A band-filling lower bound for the Kondo lattice model on the tetragonal lattice at n = 1/2

Spin-½ electrons move on an infinite three-dimensional lattice. Each site i also has a localized spin ½, labelled i′. The bond vectors, in the lattice basis, are of two types:
  α (in the layers): (1,0,0), (0,1,0), with t = 1
  β (between layers): (0,0,1), with t = 0.7
Each site has six bonds.

  H = −Σ_bonds t T_ij + Σ_sites J_K S_i·S_i′,

with T_ij = Σ_σ (c†_iσ c_jσ + h.c.), n_i = n_i↑ + n_i↓ and S_i the spin at i. Here J_K = 3. There are n = 1/2 electrons per site, and e is the ground-state energy per site. How well does Pauli's principle for composite fermions bound e?

Bounds are rounded outwards (lower ones down, upper ones up). Gaps and percentages come from the printed numbers.

All sites are equivalent, so a ground state averaged over lattice symmetries and spin rotations has ⟨n_iσ⟩ = 1/4. Let F_i = (S_i′·σ)c_i, with σ the Pauli matrices, and y = S_i·S_i′. Summed over spin, c†F = 2y and F†F = (3/4)n_i − 2y. The mean anticommutators are 1 for c and 3/4 − 2⟨y⟩ for F, with no cross term, and ⟨y⟩ ≥ −3/8 makes the latter at most 3/2. For any μ and λ, H − (μ − 3λ/4)N is a quadratic form in (c, F), and each level ε of the hopping matrix gives it the block [[ε − μ, 0.75 + λ/2], [0.75 + λ/2, λ]]. Since 0 ≤ A†A ≤ {A, A†} for any sum A of these operators, the matching block of occupations lies between 0 and diag(1, 3/2). Its least energy f is the sum of the negative eigenvalues of that diagonal matrix times the form's block. They solve E² − τE + D = 0, with τ the product's trace and D its determinant. With both spins,
  e ≥ 0.5μ − 0.375λ + 2 avg f(ε),
where avg is the mean over the levels.

The band is ε = −2 cos k₁ − 2 cos k₂ − 1.4 cos k₃. Let w sum the products of t over the walks of j steps from the origin to each site. By j:
    1: 1 on (−1,0,0), (0,−1,0), (0,1,0), (1,0,0); 0.7 on (0,0,−1), (0,0,1). Σw² = 4.98.
    2: 4.98 on (0,0,0); 2 on (−1,−1,0), (−1,1,0), (1,−1,0), (1,1,0); 1.4 on (−1,0,−1), (−1,0,1), (0,−1,−1), (0,−1,1), (0,1,−1), (0,1,1), (1,0,−1), (1,0,1); 1 on (−2,0,0), (0,−2,0), (0,2,0), (2,0,0); 0.49 on (0,0,−2), (0,0,2). Σw² = 60.9606.
    3: 11.94 on 4 sites; 9.429 on (0,0,−1), (0,0,1); 4.2 on 8 sites; 3 on 8 sites; 2.1 on 8 sites; 1.47 on 8 sites; 1 on 4 sites; 0.343 on (0,0,−3), (0,0,3). Σw² ≈ 1018.0.
    4: 60.9606 on (0,0,0); 35.76 on 4 sites; 29.316 on 8 sites; 21.88 on 4 sites; 12.7204 on (0,0,−2), (0,0,2); 8.4 on 16 sites; 6 on 4 sites; 5.88 on 8 sites; 4 on 8 sites; 2.94 on 8 sites; 2.8 on 8 sites; 1.372 on 8 sites; 1 on 4 sites; 0.2401 on (0,0,−4), (0,0,4). Σw² ≈ 19774.
The moment M_j = avg ε^j is (−1)^j w at the start, and M_2j = Σw². So M_2 = 4.98, M_4 = 60.9606, M_6 ≈ 1018.0 and M_8 ≈ 19774, and odd ones vanish. Numbers marked ≈ are rounded from exact fractions, which the later steps use.

A site's |t| add up to 5.4, so x = ε/5.4 lies in [−1, 1], and any polynomial p(x) ≤ f there gives a bound. It suffices that p ≤ 0, p ≤ τ and p² − τp + D ≥ 0, which exact root isolation confirms. The mean of x^j is M_j/5.4^j, shown rounded where it is long.
  μ = −1.9, λ = 0.2: τ = ε + 2.2, D = 0.3ε − 0.51375, p = −2.116x² + 1.446x − 0.262, and −1.025 + 2(−0.262 − 2.116 × 83/486) gives e ≥ −2.2718.
  μ = −2.4, λ = 0.2: τ = ε + 2.7, D = 0.3ε − 0.36375, p = −0.142x⁴ + 1.095x³ − 1.634x² + 0.81x − 0.13, and −1.275 + 2(−0.13 − 1.634 × 83/486 − 0.142 × 0.071693) gives e ≥ −2.1135.
  μ = −2.3, λ = 0.3: τ = ε + 2.75, D = 0.45ε − 0.18, p = −0.437x⁶ − 0.91x⁵ + 0.976x⁴ + 1.792x³ − 2.236x² + 0.755x − 0.081, and −1.2625 + 2(−0.081 − 2.236 × 83/486 + 0.976 × 0.071693 − 0.437 × 0.041056) gives e ≥ −2.0842.
For the last, with each entry rounded from its exact value:
ε | τ | D | roots | f | p
−5.4 | −2.650 | −2.610 | −3.414, 0.764 | −3.414 | −3.415
−4.05 | −1.300 | −2.003 | −2.207, 0.907 | −2.207 | −2.214
−2.7 | 0.050 | −1.395 | −1.156, 1.206 | −1.156 | −1.159
−1.35 | 1.400 | −0.788 | −0.430, 1.830 | −0.430 | −0.433
0 | 2.750 | −0.180 | −0.064, 2.814 | −0.064 | −0.081
1.35 | 4.100 | 0.428 | 0.107, 3.993 | 0 | −0.001
2.7 | 5.450 | 1.035 | 0.197, 5.253 | 0 | −0.013
4.05 | 6.800 | 1.643 | 0.251, 6.549 | 0 | −0.001
5.4 | 8.150 | 2.250 | 0.286, 7.864 | 0 | −0.141

Upper bounds come from trial states. Uncorrelated sites, filled at random so as to minimize just the on-site terms, have energy −1.125. A Fermi sea among frozen local spins (hardly any net spin) gives e ≤ −1.5382. Separate rods holding 1/2 of the bonds, in matrix-product states of bond dimension 120, give e ≤ −1.7137. A gap is the distance from a lower bound to −1.7137, relative to the energy −1.125 + 1.7137 = 0.5887 gained over the uncorrelated sites.

Higher degrees use longer walks:
highest degree allowed | μ | λ | lower bound | gap | seconds
2 | −1.9 | 0.2 | −2.2718 | 95% | 0.2
4 | −2.4 | 0.2 | −2.1135 | 68% | 0.1
6 | −2.3 | 0.3 | −2.0842 | 63% | 0.2
8 | −2.32 | 0.28 | −2.0789 | 62% | 0.2
12 | −2.3 | 0.26 | −2.0750 | 61% | 0.3
16 | −2.31 | 0.27 | −2.0717 | 61% | 0.3
24 | −2.31 | 0.28 | −2.0694 | 60% | 0.5

Bounding the two parts of H separately gives −1.4508 for the free band (at degree 24) and −1.125 for the on-site term, or −2.5758 together, a gap of 146%. The table's last row closes 59% of that. With λ = 0, which leaves out the identity for F†F, degree 24 gives −2.2472 in place of −2.0694.

Anderson's bound instead spreads one cell of H − μN over equivalent terms of an operator h on the sites 000 001 010 100, numbered from 1, and takes its lowest level over all particle numbers. Sites are named by position, so 100 is the site at (1,0,0). The best weights, at μ = −4.09, round to
  h = −2(T_13 + T_14)/2 − 0.7 T_12 + 1.97 S_1·S_1′ + 0.17 S_2·S_2′ + 0.86(S_3·S_3′ + S_4·S_4′)/2 + 2.47 n_1 + 0.36 n_2 + 1.26(n_3 + n_4)/2.
With 0, 1, 2, … electrons the lowest levels are about 0.00, −0.832, −0.833, −0.57, −0.19, 0.41, 1.31, 3.61, 8.18. The proved minimum gives e ≥ −0.8330 − 4.09 × 0.5 = −2.8780.
Below, J_K varies, and new upper bounds are from mean-field states or uncorrelated sites.
J_K | separate parts | degree 24 | cluster | upper bound
0.75 | −1.7321 | −1.5107 | −2.7085 | −1.4397
1.5 | −2.0133 | −1.6574 | −2.7370 | −1.4622
3 | −2.5758 | −2.0694 | −2.8780 | −1.7137
6 | −3.7008 | −3.0750 | −3.5957 | −2.2500
12 | −5.9508 | −5.2589 | −5.6393 | −4.5000
The cluster never beats the degree-24 bound here.

Result: −2.0694 ≤ e ≤ −1.7137, a gap of 60%. The lower bound comes from band filling at degree 24, by a separate certificate that is not shown. The best mean-field energy found, −1.5382, is too high by 0.1755 to 0.5312.